Xe⁶⁺ with a weaker or stronger exclusion principle

Xe⁶⁺ (cadmium-like xenon) has 48 electrons and a fixed nucleus, with H = Σᵢ(−½∇ᵢ² − 54/rᵢ) + W (continuum, nonrelativistic, atomic units), where W sums 1/rᵢⱼ over 1128 pairs. Suppose that the electrons were fermions with g spin states: g = 2 is the real case, and g = 48 has the same lowest energy as bosons. Bound the lowest energy E(g) for g = 1, 2, 3, 6, 8 and 48.

Bounds on energies and on their ratios are rounded outwards (lower ones down, upper ones up). Gaps and percentages come from the printed numbers.

Without W, shell n holds gn² particles at −1458/n²:

g | shell populations | Σ 1/(2n²) | E(g) ≥
1 | 1, 4, 9, 16, 18 | 59/25 | −6882
2 | 2, 8, 18, 20 | 29/8 | −10571
3 | 3, 12, 27, 6 | 75/16 | −13669
6 | 6, 24, 18 | 7 | −20412
8 | 8, 32, 8 | 76/9 | −24624
48 | 48 | 24 | −69984

Smearing the 48 electrons to Gaussians of width s lowers their repulsion, and their difference from a screening charge (charges q shaped like exp(−r²/a²)) has a positive Coulomb energy. Dropping that square gives Onsager's inequality W ≥ Σᵢu(rᵢ) − D, with u(r) = maxₛ[Σq erf(r/√(a² + s²))/r − 1/(√(2π)s)] and D = ΣΣqq′/√(π(a² + a′²)). That leaves independent electrons, whose lowest levels we add up. This holds for every g, with g(2l + 1) places in each level of −½∇² − 54/r + u.

For g = 1, (q, a) = (2.2, 0.049), (7.4, 0.15), (16.8, 0.4), (21, 1.1) gives D ≤ 1720.16 and, per electron, the lower bounds 1s −1309.12, 2s −240.02, 2p³ −234.82, 3s −66.69, 3p³ −63.76, 3d⁵ −57.92, 4s −20.47, 4p³ −18.97, 4d⁵ −16.05, 4f⁷ −11.92, 5s −6.68, 5p³ −6.01, 5d⁵ −4.75, 5f⁷ −3.12, 6s −2.80, 6p −2.54, so E(1) ≥ −3117.88 − 1720.16 ≥ −4839. Hartree–Fock for 1s 2s 2p³ 3s 3p³ 3d⁵ 4s 4p³ 4d⁵ 4f⁷ 5s 5p³ 5d⁵ 5f⁷ 6s 6p gives E(1) ≤ −4759.

For g = 2, (q, a) = (1.8, 0.028), (6.4, 0.084), (17.4, 0.23), (21.9, 0.72) gives D ≤ 2692.89 (the unrounded sum of self-energies near 46.2, 195, 525, 266 and cross terms near 147, 153, 61.7, 513, 218, 569) and, per electron, the lower bounds 1s² −1230.33, 2s² −192.29, 2p⁶ −182.31, 3s² −42.85, 3p⁶ −38.43, 3d¹⁰ −29.95, 4s² −10.62, 4p⁶ −8.99, 4d¹⁰ −6.08, 5s² −3.69, so E(2) ≥ −4698.24 − 2692.89 ≥ −7392. Hartree–Fock for [Kr] 4d¹⁰ 5s² gives E(2) ≤ −7224.

For g = 3, (q, a) = (2.6, 0.025), (9.6, 0.085), (24.6, 0.27), (11, 0.71) gives D ≤ 3642.06 and, per electron, the lower bounds 1s³ −1165.61, 2s³ −157.59, 2p⁹ −143.94, 3s³ −27.21, 3p⁹ −22.21, 3d¹⁵ −13.03, 4s³ −6.49, 4p³ −5.17, so E(3) ≥ −5777.01 − 3642.06 ≥ −9420. Hartree–Fock for 1s³ 2s³ 2p⁹ 3s³ 3p⁹ 3d¹⁵ 4s³ 4p³ gives E(3) ≤ −9169.

For g = 6, (q, a) = (3.5, 0.019), (4.3, 0.05), (19.8, 0.11), (20.2, 0.41) gives D ≤ 5531.50 and, per electron, the lower bounds 1s⁶ −1031.89, 2s⁶ −105.68, 2p¹⁸ −84.55, 3s⁶ −15.80, 3p¹² −10.99, so E(6) ≥ −8574.00 − 5531.50 ≥ −14106. Hartree–Fock for 1s⁶ 2s⁶ 2p¹⁸ 3s⁶ 3p¹² gives E(6) ≤ −13661.

For g = 8, (q, a) = (4.2, 0.018), (4.8, 0.043), (27, 0.12), (11.7, 0.41) gives D ≤ 6974.46 and, per electron, the lower bounds 1s⁸ −957.57, 2s⁸ −76.28, 2p²⁴ −53.02, 3s⁸ −11.10, so E(8) ≥ −9632.08 − 6974.46 ≥ −16607. Hartree–Fock for 1s⁸ 2s⁸ 2p²⁴ 3s⁸ gives E(8) ≤ −16030.

For g = 48, (q, a) = (3.7, 0.011), (17.7, 0.023), (20.9, 0.043), (5.7, 0.082) gives D ≤ 26641.81 (the unrounded sum of self-energies near 497, 5434, 4053, 158 and cross terms near 2899, 1966, 288, 8560, 1337, 1452) and, per electron, the lower bounds 1s⁴⁸ −282.33, so E(48) ≥ −13551.84 − 26641.81 ≥ −40194. Hartree–Fock for 1s⁴⁸ gives E(48) ≤ −37878. By hand, 48 copies of exp(−ζr) with ζ = 54 − 5 × 47/16 = 39.3125 give −48ζ²/2 ≤ −37091.

Each gap, split by evaluating the steps in the determinant, against its exchange and self-interaction energy X (uncertified):

g | gap | gap/upper bound's size | smearing loss | dropped square | the rest | X | gap/X
1 | 80 | 1.7% | 29 | 49 | 2 | 141 | 0.57
2 | 168 | 2.3% | 73 | 93 | 2 | 177 | 0.95
3 | 251 | 2.7% | 111 | 137 | 3 | 206 | 1.2
6 | 445 | 3.3% | 196 | 245 | 4 | 258 | 1.7
8 | 577 | 3.6% | 250 | 320 | 7 | 289 | 2.0
48 | 2316 | 6.1% | 901 | 1390 | 25 | 553 | 4.2

Thomas–Fermi theory would make E proportional to g^(2/3), which ratios of the bounds can test.

g | (g/2)^(2/3) | E(g)/E(2), certified | that scaling is
1 | 0.630 | 0.643 to 0.670 | too small
3 | 1.310 | 1.240 to 1.304 | too large
6 | 2.080 | 1.848 to 1.953 | too large
8 | 2.520 | 2.168 to 2.299 | too large
48 | 8.320 | 5.124 to 5.564 | too large

So the exclusion principle costs Xe⁶⁺ between 30486 and 32970 hartree.